Temple's bound for an excited level of H₁₁¹⁰⁺ as a centred pentagonal antiprism

Nucleus 1 (charge 1) is at (0,0,0); nuclei 2–6 (charge 1) are at height z = 2, 2.125 from the z axis, at azimuths 0°, 72°, …, 288°; nuclei 7–11 (charge 1) are at height z = −2, 2.125 from the z axis, at azimuths 36°, 108°, …, 324°. They are held fixed. An electron in ℝ³, at distances r₁, …, r₁₁ from them, has H = −½Δ − 1/r₁ − … − 1/r₁₁ in atomic units. We enclose the lowest level E that transforms like z under D₅d, about the centroid, from a trial function's mean ⟨H⟩ and variance σ².

Bounds are rounded outwards (lower ones down, upper ones up), and gaps come from the printed numbers. Each basis's ⟨H⟩ and Eckart's numerator are rounded up, and ρ and Eckart's denominator down.

The point group D₅d makes the sites within {2–11} equivalent. The distances, which the sums use unrounded, are
site | to 1 | to 2–11 | others' charge/distance, summed
1 | – | 2.92 (×10) | 3.43
2 | 2.92 | 2.50 (×2), 4.04 (×2), 4.21 (×2), 5.27 (×2), 5.84 | 2.66

All trial functions below have E's symmetry. If ρ is at most the next level of that symmetry, then ⟨(H−E)(H−ρ)⟩ ≥ 0, so E ≥ ⟨H⟩ − σ²/(ρ − ⟨H⟩) once ⟨H⟩ < ρ. Birman–Schwinger with N Sturmian shells on each of the 11 sites and a bounded tail certifies these floors under the first three such levels:
N | lowest | second | third | time
2 | −9.40 | −7.39 | −7.36 | 10 ms
4 | −4.60 | −3.74 | −3.33 | 10 ms
6 | −3.66 | −2.87 | −2.61 | 20 ms
8 | −3.55 | −2.66 | −2.45 | 40 ms
12 | −3.52 | −2.62 | −2.43 | 0.2 s
18 | −3.515 | −2.606 | −2.426 | 2.8 s
So take ρ = −2.61.

As a first trial function u, add up
e^(−0.12rᵢ²) + 10e^(−0.6rᵢ²) + 5e^(−4rᵢ²) for i = 2–6, and its negative for i = 7–11.
With T = −½Δ and V = T − H, normalized u has ⟨T⟩ = 0.542, ⟨V⟩ = 3.841, ‖Tu‖² = 1.019, 2⟨Tu,Vu⟩ = 5.619 and ⟨V²⟩ = 15.921. So ⟨H⟩ is in [−3.300, −3.299] and σ² = ‖Hu‖² − ⟨H⟩² ≈ 1.019 − 5.619 + 15.921 − 10.885, from unrounded integrals, is at most 0.436, which gives E ≥ −3.300 − 0.436/0.689 ≥ −3.94.

Now give each site Gaussians with exponents 0.012×2.5ʲ, j = 0–32 for s, 0–16 for p, 0–7 for d and 2–5 for f, and keep their combinations of that symmetry; the interval integrals take 28 s. Temple uses the Ritz vector, and Lehmann's bound is Temple's maximized over the basis, which grows in j or in angular momentum, whichever gives the smaller σ². The split is the percentage of σ² within 0.1 of a site, from 0.1 to 1, and beyond 1 (uncertified).
basis | size | ⟨H⟩ | σ² ≤ | split | Temple | Lehmann | its gap/(−E)
s, j≤4 | 5 | −3.301 | 0.512 | 24/43/33 | −4.05 | −3.99 | 20%
sp, j≤4 | 20 | −3.482 | 0.242 | 35/54/11 | −3.76 | −3.60 | 3.4%
sp, j≤7 | 32 | −3.5109 | 0.135 | 84/14/2 | −3.661 | −3.546 | 1.0%
sp, j≤11 | 48 | −3.5116 | 0.0298 | 84/7/9 | −3.545 | −3.534 | 0.64%
sp, j≤16 | 68 | −3.51165 | 0.00783 | 41/24/35 | −3.5204 | −3.5180 | 0.18%
spd, j≤16 | 92 | −3.51237 | 0.00405 | 71/12/17 | −3.5169 | −3.5160 | 0.10%
spd, j≤21 | 97 | −3.512374 | 0.00161 | 26/30/44 | −3.51416 | −3.51328 | 0.026%
spdf, j≤21 | 117 | −3.512512 | 0.000293 | 93/2/5 | −3.51284 | −3.51282 | 0.0088%
spdf, j≤26 | 122 | −3.5125126 | 4.95×10⁻⁵ | 57/12/31 | −3.512568 | −3.512562 | 0.0014%
spdf, j≤32 | 128 | −3.5125126 | 2.42×10⁻⁵ | 11/24/65 | −3.512540 | −3.512534 | 0.00061%
In the last row Temple's bound is 2.42×10⁻⁵/0.903 ≈ 2.7×10⁻⁵ under ⟨H⟩, and beats the Sturmian floor −3.515.

Raising the top exponent from 2.7×10⁶ to 2.7×10⁸ divides σ² by 5.9 and lifts Temple's bound by 0.00027, while the unrounded ⟨H⟩ moves by less than 10⁻⁹. In the row sp, j≤7, Lehmann's vector cuts Temple's error, measured from −3.5125126, 4.4-fold although only 58% of it is the wanted state; 42% is the last row's second Ritz state, at −2.60.

Leaving out some of the 128 functions moves the two unrounded bounds as follows:
left out | ⟨H⟩ rises by | Lehmann falls by
j>11 | 3.4×10⁻⁶ | 0.0060
exponents up to 0.03 | 5.1×10⁻⁸ | 3.0×10⁻⁷
p | 0.0030 | 0.0093
d | 0.00030 | 0.0011
f | 0.00014 | 0.00037
those on {1} | 0.00062 | 0.00080
those on {2–11} | 0.060 | 0.11

The second level's floor from N = 4, −3.74, is under E itself and can't serve as ρ. With ρ = −2.87 from N = 6, Temple's last gap would be 3.8×10⁻⁵ in place of 2.7×10⁻⁵. Lehmann's method with two levels under ρ = −2.43 gives E ≥ −3.512531. Its floor for the second level of this symmetry, with the second Ritz value, puts that level in [−2.60454, −2.60400], which is [0.90797, 0.90854] above E. By Eckart's inequality, at most (⟨H⟩ − E)/(ρ − E) ≤ 1.9×10⁻⁵/0.902 ≤ 2.2×10⁻⁵ of the last Ritz vector's squared norm lies outside the true state. Altogether −3.512531 ≤ E ≤ −3.5125126.